A donor in a prolate valley

The masses along x, y and z are 1, 1 and 20. In effective atomic units H = ½p_x² + ½p_y² + 0.025p_z² − 1/r. Enclose E, the third level with L_z = m = 0 and odd parity under z → −z, in the 3D continuum.

Bounds are rounded outwards (lower ones down, upper ones up). Gaps and percentages come from the printed numbers.

Lowering every inverse mass to 0.05 leaves a Coulomb level with n = 4, so E ≥ −1/(2·0.05·4²) ≥ −0.6250.

To prove E ≥ ε, show that H − ε has at most two negative eigenvalues. For a share t of the kinetic energy, write H − ε = [t(p² + λ²)/2 − 1/r] + W. The bracket is diagonal in the Sturmians, which are Coulomb functions with the common exponent λ and ⟨1/r⟩ = 1. Its entries are tλn − 1, with n = radial nodes + ℓ + 1, so only the first few are negative. W is a sum of squares ‖Xψ‖². Projecting each Xψ on a few Sturmians can only lower it, and leaves a finite matrix (Bazley–Fox).

Take t = 0.05, λ = 4.1 and ε = −0.4203, so that W = 0.475(p_x² + p_y²) + 0.00005. Drop the last term, which is positive. Let c₁ to c₁₂ be ψ's coefficients on (nℓ) = 2p, 3p, 4p, 4f, 5p, 5f, 6p, 6f, 6h, 7p, 7f, 7h. The bracket is nonnegative on all others, and on these it gives
  −0.59c₁² − 0.385c₂² − 0.18c₃² − 0.18c₄² + 0.025c₅² + 0.025c₆² + 0.23c₇² + 0.23c₈² + 0.23c₉² + 0.435c₁₀² + 0.435c₁₁² + 0.435c₁₂².
Projected on n ≤ 6, the term in p_x² + p_y² adds
  1.546(c₁ + (12/25)c₂ − (2√10/125)c₃ + 0.9107c₄ − (√5/25)c₅ + (9√5/50)c₆ − (3√35/125)c₇ + (9√10/125)c₈ − (√14/50)c₁₀ + (3√3/50)c₁₁)²
  + 1.870(c₂ + (7√10/40)c₃ − (√10/40)c₄ − (√5/12)c₅ + (3√5/8)c₆ − (√35/20)c₇ + (3√10/20)c₈ − (√14/24)c₁₀ + (√3/8)c₁₁)²
  + 2.045(c₃ − (1/7)c₄ + (√2/3)c₅ − (√2/14)c₆ − (√14/7)c₇ + (6/7)c₈ − (√35/21)c₁₀ + (√30/14)c₁₁)²
  + 2.428(c₄ + (5√2/24)c₆ − (1/6)c₈ + (√35/6)c₉ − (√30/72)c₁₁ + (√105/36)c₁₂)²
  + 1.818(c₅ − (3/14)c₆ − (√70/14)c₁₀ + (3√15/14)c₁₁)²
  + 2.318(c₆ − (√15/15)c₁₁ + (√210/15)c₁₂)².
The sum has the diagonal 0.956, 1.84, 2.44, 3.58, 2.37, 4.22, 1.01, 2.30, 2.59, 1.30, 2.27, 2.80. Eliminating c₁₂ down to c₁ gives the pivots 2.80, 2.13, 0.622, 2.42, 1.81, 0.310, 1.76, 0.441, 1.23, 0.024, −0.086, −0.558. With only two negative pivots, E ≥ −0.4203.

Now every square is projected on n ≤ N + 1 and ℓ ≤ max ℓ + 1. The upper bound is Rayleigh–Ritz's on n ≤ N, with its own λ, and both are checked in interval arithmetic.
N | max ℓ | functions | λ | t | lower | upper | gap/binding | seconds, given λ
4 | 3 | 4 | 4 | 0.049 | −0.45 | −0.07 | 2.1 | 0.08
6 | 5 | 9 | 4 | 0.041 | −0.33 | −0.117 | 1.2 | 0.08
8 | 7 | 16 | 3 | 0.049 | −0.264 | −0.145 | 0.65 | 0.08
11 | 10 | 30 | 3 | 0.045 | −0.208 | −0.171 | 0.20 | 0.09
15 | 11 | 54 | 3 | 0.042 | −0.1892 | −0.1785 | 0.058 | 0.09
21 | 13 | 98 | 3 | 0.041 | −0.1851 | −0.1813 | 0.021 | 0.1
29 | 16 | 168 | 2.5 | 0.049 | −0.18380 | −0.18236 | 0.0079 | 0.2
41 | 20 | 310 | 2.5 | 0.049 | −0.18320 | −0.18296 | 0.0013 | 0.4
57 | 25 | 572 | 3 | 0.04 | −0.183089 | −0.183073 | 8.7e-5 | 1
The binding energy obeys 0.183073 ≤ −E ≤ 0.183089, and relative gaps use its lower end. The earlier lower bounds fall short of the best upper one by 241% (heaviest mass) and 130% (the worked projection).

At N = 41 and ε = −0.18320, W = 0.4755(p_x² + p_y²) + 0.0005p_z² + 0.030075. Without the term in p_x² + p_y², the bound is −0.64; without p_z², the bound is −0.1851.

Keeping only the lowest angular momenta, at N = 41 and the same λ, with t searched afresh:
max ℓ | its weight in ψ at N = 57 (uncertified) | lower | upper
1 | 0.5604 | none found | −0.072
3 | 0.2301 | none found | −0.116
5 | 0.1206 | −0.260 | −0.147
7 | 0.0541 | −0.214 | −0.165
9 | 0.0216 | −0.195 | −0.1746

The best Ritz function's moments (uncertified) are ⟨1/r⟩ ≈ 0.366, ⟨x² + y²⟩ ≈ 9.25, ⟨z²⟩ ≈ 6.72, ⟨p_x² + p_y²⟩ ≈ 0.180 and ⟨p_z²⟩ ≈ 3.72.

Other levels, bounded the same way:
sector | level | lower | upper | level − E ≥ | ≤
m = 0, even in z | 1 | −1.05117 | −1.05114 | −0.86810 | −0.86805
m = 1, even in z | 1 | −0.18428 | −0.18427 | −0.00121 | −0.00118
m = 1, odd in z | 1 | −0.13551 | −0.13550 | 0.04756 | 0.04759
m = 0, odd in z | 1 | −0.51265 | −0.51264 | −0.32958 | −0.32955

Varying the mass along z:
mass along z | binding at least | at most
6 | 0.09457 | 0.09458
14 | 0.15205 | 0.15207
20 | 0.18307 | 0.18309
28 | 0.21622 | 0.21645